Building a superpotential for the Cornell potential for bottom–charm mesons, one function at a time

In the continuum in three dimensions, H = −0.4∇² + V(r), in GeV and GeV⁻¹, for a reduced mass of 1.25, with V(r) = −0.25/r + 0.15r. Bound the lowest level E with ℓ = 2 and with ℓ = 4 by factorizing H. Errors are relative to the kinetic energy.

Bounds are rounded outwards (lower ones down, upper ones up). Errors come from the printed numbers, unless stated otherwise.

For ℓ = 2 and any φ(r), let A = d/dr − 3/r + φ. On reduced radial functions H = 0.4A†A + L, where L = V + 0.4(φ′ + 6φ/r − φ²), so E ≥ inf L (Barta), as A†A ≥ 0. If the solution of Au = 0 has a finite norm and energy, it gives the upper bound ⟨L⟩. Maximizing inf L is a convex problem. Of 32 candidate terms, each step adds the one that does best and can be rounded and proved in interval arithmetic, with near ties going to the shorter formula. A few of the others, picked by rank, are compared with it, using unrounded and uncertified optima. The tables give each step's bounds, L at a few radii, and the time to round and prove the lower bound. Errors are measured from the middle of the node count's interval.

1. Alone, √(1 + r) leaves an error of 8.5%. Using a constant instead would make it 2.4 times as large, and using 1/(10 + r) instead would make it 3.4 times as large. With φ = 0.4√(1 + r), L = −0.25/r − 0.064 + 0.086r + 0.96√(1 + r)/r + 0.08/√(1 + r) ≥ 0.785, tightest at r ≈ 3.5. Here u = r³ exp(−4(1 + r)^(3/2)/15).
2. Adding r/√(100 + r²) removes 97% of the error. That gain would be 99% as large with e^(−0.1r), 80% with r e^(−0.01r²) and under 1% with 1/r. With φ = 0.177√(1 + r) + 1.419r/√(100 + r²), L = −0.25/r − 0.0125316 + 0.1374684r + 0.4248√(1 + r)/r + 0.0354/√(1 + r) − 0.2009304r√(1 + r)/√(100 + r²) + 3.9732/√(100 + r²) − 0.8054244r²/(100 + r²) − 0.5676r²/(100 + r²)^(3/2) ≥ 0.81138, tightest at r ≈ 2.8 and 5.1. Here u = r³ exp(−0.118(1 + r)^(3/2) − 1.419√(100 + r²)).
3. Adding e^(−0.1r) removes 83% of the error. That gain would be 96% as large with a constant, 40% with r/(1 + r²) and under 1% with 1/r. With φ = 0.49√(1 + r) + 0.2288r/√(100 + r²) − 0.3858e^(−0.1r), φ′ = 0.245/√(1 + r) + 22.88/(100 + r²)^(3/2) + 0.03858e^(−0.1r) and L ≥ 0.81208, tightest at r ≈ 2.8 and 5.2.
4. Adding r/(4 + r²) removes 75% of the error. That gain would be 77% as large with 1/r. With φ = 0.584√(1 + r) − 0.1345r/√(100 + r²) − 0.4798e^(−0.1r) − 0.06133r/(4 + r²), φ′ = 0.292/√(1 + r) − 13.45/(100 + r²)^(3/2) + 0.04798e^(−0.1r) + 0.06133(2 + r)(r − 2)/(4 + r²)² and L ≥ 0.812188, tightest at r ≈ 2.6 and 4.5.

A validated node count gives 0.812223566 < E < 0.812223567, with a kinetic energy near 0.319.
step | lower | error | upper | error | L(1) | L(2.6) | L(3.7) | L(4.9) | L(7) | time
1 | 0.785 | 8.5% | 0.8149 | 0.84% | 1.186 | 0.806 | 0.786 | 0.815 | 0.918 | 10 ms
2 | 0.81138 | 0.26% | 0.8122309 | 0.0023% | 0.8593 | 0.81152 | 0.81184 | 0.81142 | 0.81762 | 50 ms
3 | 0.81208 | 0.045% | 0.81222377 | 0.000064% | 0.81845 | 0.81211 | 0.81215 | 0.81210 | 0.81327 | 90 ms
4 | 0.812188 | 0.011% | 0.812223602 | 0.000011% | 0.81676 | 0.812189 | 0.812195 | 0.812190 | 0.812205 | 0.2 s

Refitting without one term multiplies the final unrounded error by 20 (√(1 + r)), 2.1 (r/√(100 + r²)), 17 (e^(−0.1r)) and 4.0 (r/(4 + r²)). At step 2 the dual optimum (uncertified), the lowest-energy distribution that these terms can't rule out, puts probabilities 0.557 and 0.443 at r ≈ 2.73 and 5.06. Its ⟨r⟩ ≈ 3.76 and ⟨V⟩ ≈ 0.491 compare with the true 3.77 and 0.493.

For ℓ = 4, L = V + 0.4(φ′ + 10φ/r − φ²).

1. Alone, √(1 + r) leaves an error of 5.6%. Using a constant instead would make it 2.5 times as large, and using 1/(20 + r) instead would make it 3.2 times as large. With φ = 0.4√(1 + r), L = −0.25/r − 0.064 + 0.086r + 1.6√(1 + r)/r + 0.08/√(1 + r) ≥ 1.132, tightest at r ≈ 4.9. Here u = r⁵ exp(−4(1 + r)^(3/2)/15).
2. Adding r/(400 + r²) removes 98% of the error. That gain would be 99% as large with r e^(−0.0025r²). With φ = 0.156√(1 + r) + 51.16r/(400 + r²), L = −0.25/r − 0.0097344 + 0.1402656r + 0.624√(1 + r)/r + 0.0312/√(1 + r) − 6.384768r√(1 + r)/(400 + r²) + 225.104/(400 + r²) − 1087.86624r²/(400 + r²)² ≥ 1.15483, tightest at r ≈ 4.0 and 6.6. Here u = r⁵ (400 + r²)^(−25.58) exp(−0.104(1 + r)^(3/2)).
3. Adding e^(−0.05r) removes 72% of the error. That gain would be 99% as large with 1/(20 + r). With φ = 0.467√(1 + r) + 13.17r/(400 + r²) − 0.4045e^(−0.05r), φ′ = 0.2335/√(1 + r) − 13.17(20 + r)(r − 20)/(400 + r²)² + 0.020225e^(−0.05r) and L ≥ 1.15521, tightest at r ≈ 4.3 and 6.9.

A validated node count gives 1.155355473 < E < 1.155355475, with a kinetic energy near 0.419.
step | lower | error | upper | error | L(2) | L(4) | L(5.2) | L(6.5) | L(9) | time
1 | 1.132 | 5.6% | 1.1578 | 0.58% | 1.415 | 1.148 | 1.133 | 1.160 | 1.270 | 10 ms
2 | 1.15483 | 0.13% | 1.1553599 | 0.0011% | 1.1800 | 1.15487 | 1.15513 | 1.15483 | 1.16334 | 40 ms
3 | 1.15521 | 0.035% | 1.15535574 | 0.000063% | 1.16189 | 1.15524 | 1.15528 | 1.15524 | 1.15659 | 80 ms

At step 2 the dual optimum (uncertified), the lowest-energy distribution that these terms can't rule out, puts probabilities 0.527 and 0.473 at r ≈ 4.07 and 6.55. Its ⟨r⟩ ≈ 5.24 and ⟨V⟩ ≈ 0.736 compare with the true 5.25 and 0.737.

These factorizations alone put the excitation energy between 0.34298 and 0.34317.